A wire network of seven cells at flux 1/4 per square

· 1 2 · ·
3 4 2 5 6
7 4 2 2 ·

Equal digits mark the unit squares of one cell, and thin wires follow the cells' outlines. With f = 1/4 flux quanta per square, bound the lowest eigenvalue λ of (−i d/ds − a)², where a is the vector potential along a wire and junctions are Kirchhoff. In a superconductor, λ sets the Little–Parks shift of Tc.

Bounds are rounded outwards (lower ones down, upper ones up). Percentages come from the printed bounds.

From the picture's lower left corner, the junctions are at A(2, 3), B(1, 2), C(2, 2), D(3, 2), E(4, 2), F(0, 1), G(1, 1), H(4, 1), I(1, 0), J(2, 0). A ring of length P whose flux is δ from an integer costs at least (2πδ/P)². Share out each wire's kinetic energy among rings:

cells enclosed | wires | P | flux | level | share | share×level ≥
1 | AB AC BC | 4 | 1/4 | π²/64 | 1/4 | 0.0385
3 | BF BG FG | 4 | 1/4 | π²/64 | 1/4 | 0.0385
4 | BC BG CJ GI IJ | 6 | 1/2 | π²/36 | 1/4 | 0.0685
6 | EH EH′ | 4 | 1/4 | π²/64 | 1/4 | 0.0385
7 | FG FI GI | 4 | 1/4 | π²/64 | 1/4 | 0.0385
2, 4 | AC AD BC BG DH GI HJ IJ | 12 | 3/2 | π²/144 | 1/4 | 0.0171
3, 7 | BF BG FI GI | 6 | 1/2 | π²/36 | 1/4 | 0.0685
5, 6 | DE DH EH′ | 6 | 1/2 | π²/36 | 1/4 | 0.0685
1, 2, 5 | AB AD BC CJ DE EH HJ | 12 | 3/2 | π²/144 | 1/4 | 0.0171
2, 5, 6 | AC AD CJ DE EH′ HJ | 12 | 3/2 | π²/144 | 1/4 | 0.0171
1, 2, 3, 4, 5, 7 | AB AD BF DE EH FI HJ IJ | 14 | 5/2 | π²/196 | 1/4 | 0.0125

No wire's shares may exceed 1 in all, and each wire collects share×level from every ring through it. The phase θ is for later.

wire | cells beside it | ℓ | θ = 2πf∫x dy | share used | cost per probability
AB | 1 | 2 | −π/2 | 3/4 | 0.0385 + 0.0171 + 0.0125 = 0.0681
AC | 1, 2 | 1 | −π | 3/4 | 0.0385 + 0.0171 + 0.0171 = 0.0727
AD | 2 | 2 | −3π/2 | 1 | 0.0171 + 0.0171 + 0.0171 + 0.0125 = 0.0638
BC | 1, 4 | 1 | 0 | 1 | 0.0385 + 0.0685 + 0.0171 + 0.0171 = 0.1412
BF | 3 | 2 | 0 | 3/4 | 0.0385 + 0.0685 + 0.0125 = 0.1195
BG | 3, 4 | 1 | −π/2 | 1 | 0.0385 + 0.0685 + 0.0171 + 0.0685 = 0.1926
CJ | 2, 4 | 2 | −2π | 3/4 | 0.0685 + 0.0171 + 0.0171 = 0.1027
DE | 5 | 1 | 0 | 1 | 0.0685 + 0.0171 + 0.0171 + 0.0125 = 0.1152
DH | 2, 5 | 2 | −3π/2 | 1/2 | 0.0171 + 0.0685 = 0.0856
EH | 5, 6 | 1 | −2π | 3/4 | 0.0385 + 0.0171 + 0.0125 = 0.0681
EH′ | 6 | 3 | −5π/2 | 3/4 | 0.0385 + 0.0685 + 0.0171 = 0.1241
FG | 3, 7 | 1 | 0 | 1/2 | 0.0385 + 0.0385 = 0.0770
FI | 7 | 2 | 0 | 3/4 | 0.0385 + 0.0685 + 0.0125 = 0.1195
GI | 4, 7 | 1 | −π/2 | 1 | 0.0685 + 0.0385 + 0.0171 + 0.0685 = 0.1926
HJ | 2 | 3 | −2π | 1 | 0.0171 + 0.0171 + 0.0171 + 0.0125 = 0.0638
IJ | 4 | 1 | 0 | 3/4 | 0.0685 + 0.0171 + 0.0125 = 0.0981

The cheapest wire bounds the whole, so λ ≥ 0.0638, set by AD and HJ. From above, London's trial state has constant modulus. If its phase winds (0, 1, 0, 1, 0, 0, 0) times around the cells, its loop currents 2πj obey Kirchhoff's equations, with lengths as resistances and winding − flux as the source:

4j₁ − j₂ − j₄ = −1/4
−j₁ + 10j₂ − 2j₄ − 2j₅ = 1 − 1
4j₃ − j₄ − j₇ = −1/4
−j₁ − 2j₂ − j₃ + 6j₄ − j₇ = 1 − 1/2
−2j₂ + 4j₅ − j₆ = −1/4
−j₅ + 4j₆ = −1/4
−j₃ − j₄ + 4j₇ = −1/4

Thus j ≈ (−0.054308, −0.014217, −0.067671, 0.046986, −0.090916, −0.085229, −0.067671), and Σj×(right side) ≈ 0.11494. Times 4π², over the total length 26, this gives λ ≤ 0.1746. The windings (0, 1, 0, 1, 0, 1, 0) give the next-lowest value, 0.3242.

Solving on each wire gives an exact count. The levels below k² number Σ⌊kℓ/π⌋ plus the negative pivots of the Hermitian matrix with diagonal Σ cot kℓ and off-diagonals −Σexp(iθ)/sin kℓ.

Here every kℓ is below π, so only the pivots count.

k | pivots, A to J | count
0.3956 | 4.37, 6.31, 3.06, 3.61, 3.33, 3.91, 3.71, 1.58, 3.60, 0.0029 | 0
0.3957 | 4.37, 6.31, 3.06, 3.61, 3.33, 3.91, 3.71, 1.58, 3.60, −0.00042 | 1

The count gives 0.156499 ≤ λ ≤ 0.156579. The rings reach 41% of that upper bound, and London's exceeds it by 12%.

The three methods at this and other fields:

flux f | rings' bound, best shares | λ | London's bound | windings
1/20 | 0.0153 | 0.0309 to 0.0310 | 0.0314 | (0, 0, 0, 0, 0, 0, 0)
1/10 | 0.0379 | 0.0694 to 0.0695 | 0.0779 | (0, 1, 0, 0, 0, 0, 0)
1/5 | 0.0394 | 0.128 to 0.129 | 0.157 | (0, 1, 0, 1, 0, 0, 0)
1/4 | 0.0683 | 0.156499 to 0.156579 | 0.175 | (0, 1, 0, 1, 0, 0, 0)
3/10 | 0.0751 | 0.209 to 0.210 | 0.256 | (0, 1, 0, 1, 0, 0, 0)
2/5 | 0.0541 | 0.238 to 0.239 | 0.394 | (0, 2, 0, 1, 0, 0, 0)
1/2 | 0.0869 | 0.233 to 0.234 | 0.404 | (0, 2, 0, 1, 1, 0, 1)